Sums of squares for a spin-½ chain of period two with XXX, XZ, ZX and Z terms

Each cell n ∈ ℤ has two spins ½, with Pauli matrices (Xₙ, Yₙ, Zₙ) and (X′ₙ, Y′ₙ, Z′ₙ), and

H = Σₙ [−X′ₙXₙ₊₁X′ₙ₊₁ + 0.5 X′ₙZₙ₊₁ + 2 Z′ₙXₙ₊₁ − Zₙ].

Bound the ground-state energy per cell, e, by writing H as a constant plus squares.

Bounds are rounded outwards (lower ones down, upper ones up), but values after ≈ are rounded to the nearest. Gaps come from the printed numbers.

Term by term, e ≥ −4.5. Anticommuting terms do better: (−X′₁X₂X′₂ + 2Z′₁X₂ − Z₂)² = 6, which leaves 0.5X′₁Z₂, so e ≥ −√6 − 0.5 ≥ −2.950.

A square A†A has a nonnegative mean, and a Pauli string's lies in [−1, 1]. Write ≃ for equality once summed over translates.
A = 5 + 5X′₁Z₂ − 2X′₁X₂X′₂ has A†A = 54 + 50X′₁Z₂ − 20X′₁X₂X′₂.
B = 12 − 5Z₂ + 10Z′₁X₂ − 4X′₁X₂X′₂ has B†B = 285 − 120Z₂ + 240Z′₁X₂ − 96X′₁X₂X′₂ ≃ 285 − 120Z₁ + 240Z′₁X₂ − 96X′₁X₂X′₂.
The summand of H is then ≃ (1/100) A†A + (1/120) B†B − 583/200, so e ≥ −583/200 ≈ −2.9150.

A better choice:
C = 3 + 3iY₂X′₂ + 2Z′₂X₃ − 4X′₁X₂X′₂ has C†C = 38 + 24X′₁Z₂ + 12Z′₂X₃ − 24X′₁X₂X′₂ − 12Y₂Y′₂X₃ ≃ 38 + 24X′₁Z₂ + 12Z′₁X₂ − 12Y₁Y′₁X₂ − 24X′₁X₂X′₂.
D = 7Y′₁ − 2iX′₂ − Y₁Z′₁ + 8iX′₁X₂ − 4X′₁Y₂ has D†D = 134 − 64Z₂ + 112Z′₁X₂ + 16Y₁Y′₁X₂ − 32X′₁X₂X′₂ ≃ 134 − 64Z₁ + 112Z′₁X₂ + 16Y₁Y′₁X₂ − 32X′₁X₂X′₂.
The summand of H is then ≃ (1/48) C†C + (1/64) D†D − 277/96, so e ≥ −277/96 ≈ −2.8854.

Matrix-product states of bond dimension χ give e ≤ −2.85326 (χ = 2) and −2.853759 (χ = 4 to 32). From its unrounded means, the best has ⟨C†C⟩ = 1.016 and ⟨D†D⟩ = 0.67. With their weights these contribute 0.0212 + 0.0105 = 0.0317, which up to rounding is its excess over −277/96. The best product state found has −2.352168, which puts the correlation energy at about 0.501591. Gaps to −2.853759 below are fractions of that.

A semidefinite program finds the best squares built from all strings, of limited length, in a window of sites (ordered 1, 1′, 2, …), with leftover terms of H bounded by their size:

most factors | most sites spanned | window | strings | e ≥ | gap | time
1 | 1 | 4 | 13 | −3.737 | 176% | 0.02 s
1 | 1 | 12 | 37 | −3.737 | 176% | 0.04 s
2 | 2 | 4 | 40 | −2.911 | 11% | 0.04 s
2 | 2 | 10 | 112 | −2.85439 | 0.13% | 0.8 s
2 | 3 | 6 | 100 | −2.85393 | 0.034% | 0.5 s
3 | 3 | 4 | 112 | −2.910 | 11% | 0.2 s
3 | 3 | 6 | 208 | −2.853848 | 0.018% | 4 s
2 | 3 | 10 | 184 | −2.85388 | 0.024% | 5 s

So −2.853848 ≤ e ≤ −2.853759. The lower bound comes from the row (3, 3, 6), by a separate certificate that is not printed. The row (2, 3, 6) falls from −2.85393 to −2.8560 when the squares may not use X′ₙ anywhere, −2.8553 without X′ₙXₙ₊₁, −2.85456 without Y′ₙXₙ₊₁, −2.85423 without Yₙ, −2.85419 without Y′ₙ, −2.85401 without Y′ₙYₙ₊₁, −2.85400 without X′ₙYₙ₊₁ and −2.85397 without the identity. Other strings, which it uses no more than these, were not tested.

uncertified mean | best row's optimum | trial state
X′ₙXₙ₊₁X′ₙ₊₁ | 0.237 | 0.237
X′ₙZₙ₊₁ | −0.969 | −0.969
Z′ₙXₙ₊₁ | −0.840 | −0.840
Zₙ | 0.452 | 0.452
YₙY′ₙXₙ₊₁ | −0.169 | −0.169